One electron on the bare nuclei of C₂H₇N (SMILES CNC)

The 10 nuclei of C₂H₇N are fixed by this idealized Z-matrix, in bohr and degrees:
C1
N2 C1 2.75
C3 N2 2.75 C1 111
H4 C1 2.05 N2 112 C3 −60
H5 C1 2.05 N2 109 C3 180
H6 C1 2.05 N2 111 C3 60
H7 N2 1.95 C1 109 H4 60
H8 C3 2.05 N2 109 C1 180
H9 C3 2.05 N2 112 C1 60
H10 C3 2.05 N2 111 C1 −60
One nonrelativistic electron in ℝ³ has H = −½Δ − Σ Zᵢ/rᵢ in atomic units. We enclose the deepest levels of this ion, C₂H₇N²⁵⁺.

Bounds are rounded outwards (lower ones down, upper ones up). Percentages come from the printed numbers.

Near a nucleus Z, the other 9 attract by Φ + U₁ + U₂ + …, where the multipole Uₗ has the angular mean square (Mₗrˡ)²/(2l+1), so M₁ is the field. Its 1s level should be near e = −Z²/2 − Φ. Distances are shown rounded, but all sums use them unrounded.
C1: Φ = 7/2.75 + 6/4.53 + 3×1/2.05 + 1/3.85 + 1/6.30 + 1/5.06 + 1/5.03 ≈ 6.147, so e ≈ −24.147. The fields, 0.93 from N2, 0.29 from C3, 0.24 from H4, 0.24 from H5 and 5 more, combine to M₁ = 1.07; M₂ = 0.283 and M₃ = 0.225.
N2: Φ = 2×6/2.75 + 2×1/3.999 + 2×1/3.93 + 2×1/3.98 + 1/1.95 ≈ 6.389, so e ≈ −30.889. The fields, 0.79 from C1, 0.79 from C3, 0.26 from H7, 0.065 from H5 and 5 more, combine to M₁ = 0.958; M₂ = 0.319 and M₃ = 0.225.
C3: Φ = 6/4.53 + 7/2.75 + 1/5.06 + 1/6.30 + 1/5.03 + 1/3.85 + 3×1/2.05 ≈ 6.147, so e ≈ −24.147. The fields, 0.93 from N2, 0.29 from C1, 0.24 from H8, 0.24 from H9 and 5 more, combine to M₁ = 1.07; M₂ = 0.283 and M₃ = 0.225.

Cutting space into disjoint balls and their exterior, with Neumann conditions, lowers every level. For a nucleus alone in a ball of radius d, the slopes of hydrogen's regular s and p solutions at Zd give floors, in units of Z²: N (d = 0.8) has its first two levels above −0.503×49 and −0.181×49; C (d = 0.9) has its first two levels above −0.504×36 and −0.183×36; H (d = 0.6) has no level under −2.557. In N2's ball the others attract by at most Σ Z/(distance − 0.8) ≈ 2×6/1.95 + 2×1/3.20 + 2×1/3.13 + 2×1/3.18 + 1/1.15, which rounds up to 9.0. The exterior's potential is harmonic, so it is lowest on some ball's surface. For each ball, here are that attraction, the floors under its first two levels, and the floor under the potential on its surface.
ball | others | first | second | surface
C1, C3 | 9.1 | −27.3 | −15.7 | −15.8
N2 | 9.0 | −33.7 | −17.9 | −17.8
H7 (the worst H) | 10.3 | −12.9 | – | −12.0
So at most 3 levels lie under ρ = −17.9, set by N2's second level, and the ground energy is at least −33.7, against −338 for the united atom.

With that count, Temple's lower bound lies about σ²/(−17.9 − e) under the energy of a trial function with variance σ². A plain 1s has σ² ≈ M₁²/Z² + 9M₂²/2Z⁴ + 45M₃²/Z⁶. The factor 1 + Σ Uₗ(1/(lZ²) + r/((l+1)Z)), over l ≤ L, cancels those multipoles and gains about 9M₁²/4Z⁴ + 15M₂²/2Z⁶ + 525M₃²/8Z⁸.
C1: σ² ≈ 1.07²/36 + 0.283²/288 + 0.225²/1037 ≈ 0.032, and with every remainder bounded it is at most 0.033, costing 0.033/6.25 = 0.0053. Polarizing gains 0.0020 + 1.3×10⁻⁵ + 2.0×10⁻⁶, and leaves σ² ≤ 0.00054, 0.00012, 5.4×10⁻⁵ for L = 1, 2, 3.
N2: σ² ≈ 0.958²/49 + 0.319²/534 + 0.225²/2614 ≈ 0.019, and with every remainder bounded it is at most 0.020, costing 0.020/13.0 = 0.0015. Polarizing gains 0.00086 + 6.5×10⁻⁶ + 5.8×10⁻⁷, and leaves σ² ≤ 0.00022, 3.1×10⁻⁵, 7.6×10⁻⁶ for L = 1, 2, 3.
C3: σ² ≈ 1.07²/36 + 0.283²/288 + 0.225²/1037 ≈ 0.032, and with every remainder bounded it is at most 0.033, costing 0.033/6.25 = 0.0053. Polarizing gains 0.0020 + 1.3×10⁻⁵ + 2.0×10⁻⁶, and leaves σ² ≤ 0.00054, 0.00012, 5.4×10⁻⁵ for L = 1, 2, 3.

Lehmann's method treats the 3 functions together: if (H−λ)(H−ρ) is negative on the span of m of them, m levels lie between λ and ρ. Terms between sites are bounded by Cauchy–Schwarz. This and Ritz's upper bounds take 0.3 s of interval arithmetic. The table has each level's enclosure without polarization, its widths before rounding as L grows, and the best enclosure.
level | near | L=0 | widths at L=1, 2, 3 | best | width/Φ
1 | N2 | [−30.8903, −30.8887] | 2×10⁻⁵, 2×10⁻⁶, 5×10⁻⁷ | [−30.8896224, −30.8896218] | 9×10⁻⁶%
2 | C3 | [−24.1524, −24.1471] | 9×10⁻⁵, 2×10⁻⁵, 9×10⁻⁶ | [−24.149198, −24.149188] | 0.0002%
3 | C1 | [−24.1523, −24.1471] | 9×10⁻⁵, 2×10⁻⁵, 9×10⁻⁶ | [−24.149115, −24.149105] | 0.0002%

Only the rounding of the Z-matrix makes Φ differ within {C1, C3}, which symmetry would make equivalent. To more digits C3's e is in [−24.1471881, −24.1471880], so level 2 lies between 0.00199 and 0.00201 below it. The balls' −33.7 was 9.1% too low.